Relaxation rate of a kinetically constrained three-state chain

In equilibrium the sites of an infinite chain independently hold 0, 1 or 2, with probabilities 1/4, 1/2 and 1/4. Site i is redrawn at rate 1 in the surroundings 0·0, 0·1, 1·0, 1·1, 2·1, 2·2 (the dot is site i), and is frozen otherwise. Bound the generator's gap Δ.

All bounds are rounded outwards (lower ones down, upper ones up). The percentage width comes from the printed bounds.

Minus the generator is H = Σhᵢ, where hᵢ = g(1 − average over site i), and the rate g depends on the context, which is written with a dot for that site. A site with 1 on its right is always mobile, so that string can spread to free any site, and only constants are invariant.

On 2 free sites (in parentheses) between fixed ones, the slowest blocks of H are
0(00,01,02,10,11,12,20,21)0 (and 2 more with this spectrum): [[6,−2,−1,−2,0,0,−1,0], [−1,5,−1,0,−2,0,0,−1], [−1,−2,3,0,0,0,0,0], [−1,0,0,5,−2,−1,−1,0], [0,−1,0,−1,4,−1,0,−1], [0,0,0,−1,−2,3,0,0], [−1,0,0,−2,0,0,3,0], [0,−1,0,0,−2,0,0,3]]/4, eigenvalues 0, 1/2 (×2), 3/4, 5/4, 3/2 (×2), …
0(00,01,10,11,20,21,22)2 (and 2 more with this spectrum): [[3,0,−2,0,−1,0,0], [0,3,0,−2,0,−1,0], [−1,0,2,0,−1,0,0], [0,−1,0,2,0,−1,0], [−1,0,−2,0,6,−2,−1], [0,−1,0,−2,−1,5,−1], [0,0,0,0,−1,−2,3]]/4, characteristic polynomial x(x − 1)²(16x² − 32x + 13)(4x² − 8x + 1), eigenvalues 0, (2 − √3)/2, (4 − √3)/4, 1 (×2), (4 + √3)/4, …

Upper bounds. A test function Σₓe^(ikx)uₓ gives Δ ≤ f/S, its Dirichlet form over its variance, per site. Below, [w] is 1 where the string w occurs and 0 elsewhere. For u = [12] at k = π, f sums probability × rate × |change|² over one direction of each move that contributes: 1(2→0)0 1/32 × 1/4 × 1; 1(2→0)1 1/16 × 1/4 × 1; 1(2→1)0 1/32 × 1/2 × 1; 1(2→1)1 1/16 × 1/2 × 1; 2(1→0)2 1/32 × 1/4 × 1; 2(2→1)2 1/64 × 1/2 × 1. S is the Fourier sum of the covariances at all distances. The best few distinct bounds from each length of string, with k the best multiple of π/2 or π/3 for each u:
u | mean | covariance at distance 0, 1, … | k | S | f | Δ ≤
[0] | 1/4 | 3/16 | 0 | 3/16 | 9/64 | 3/4
[12] | 1/8 | 7/64, −1/64 | π | 9/64 | 11/128 | 11/18
[22] | 1/16 | 15/256, 3/256 | π | 9/256 | 3/128 | 2/3
[022] | 1/64 | 63/4096, −1/4096, −1/4096 | π | 63/4096 | 23/2048 | 46/63
[122] | 1/32 | 31/1024, −1/1024, −1/1024 | π | 31/1024 | 5/256 | 20/31
Optimizing u on 1, 2, 3, 4, 5 sites (2, 6, 18, 54, 162 parameters, 0.07 s) gives Δ ≤ 3/4, 0.404, 0.277, 0.245, 0.232 at k = 0, π, π, π, π.

Lower bounds. Let εₘ be the least nonzero level of m consecutive terms with the worst fixed boundary. Terms more than 1 apart commute, so their products are ≥ 0, and ‖h‖ ≤ 1. Squaring the block and adding its translates, as Knabe did, then gives Δ ≥ (mεₘ − 1)/(m − 1), which no length below makes positive. More flexibly, a semidefinite program makes Σᵢⱼhᵢhⱼ/(m − |i − j|) − γΣhᵢ/m + Y⊗1 − 1⊗Y ≥ 0 on the block, where Y acts on the excited states of m − 1 terms, within each class of strings that they connect. Over all translates Y cancels and only distant products are missing, so H² ≥ γH and Δ ≥ γ.
m | largest matrix | εₘ ≥ | that boundary | unknowns in Y | γ | seconds
2 | 9 | 0.1339 | 0…2 | 18 | fails (≈ −0.60) | 0.02
3 | 27 | 0.0246 | 0…2 | 255 | fails (≈ −0.11) | 0.06
4 | 81 | 0.0256 | 0…0 | 2934 | 0.0131 | 6
5 | 243 | 0.0248 | 0…0 | – | not run | 0.2

What mattered at m = 4. Each version of that inequality is limited by a worst block state (uncertified), whose products at distance 0, 1, … add up to about the best γ, in units of its energy. With Y = 0 it has 9, 44, 43, 4% of its energy on successive terms (averaged over degenerate states), whereas Y forces equal shares.
version | % of its energy in the leading contexts | products by distance | γ
Y = 0 | 2·2: 81, 2·1: 6, 1·0: 4, 0·0: 3, the rest: 6 | 1.000, −1.323, 0.041, 0.002 | none
no products beyond distance 1 | 2·2: 75, 2·1: 8, 1·0: 8, 0·0: 5, the rest: 4 | 1.000, −1.112 | none
full | 2·2: 78, 1·0: 9, 2·1: 6, 0·0: 5, the rest: 2 | 1.0000, −1.0582, 0.0627, 0.0086 | 0.0131

So 0.0131 ≤ Δ ≤ 0.232, a width of 94% of the upper bound.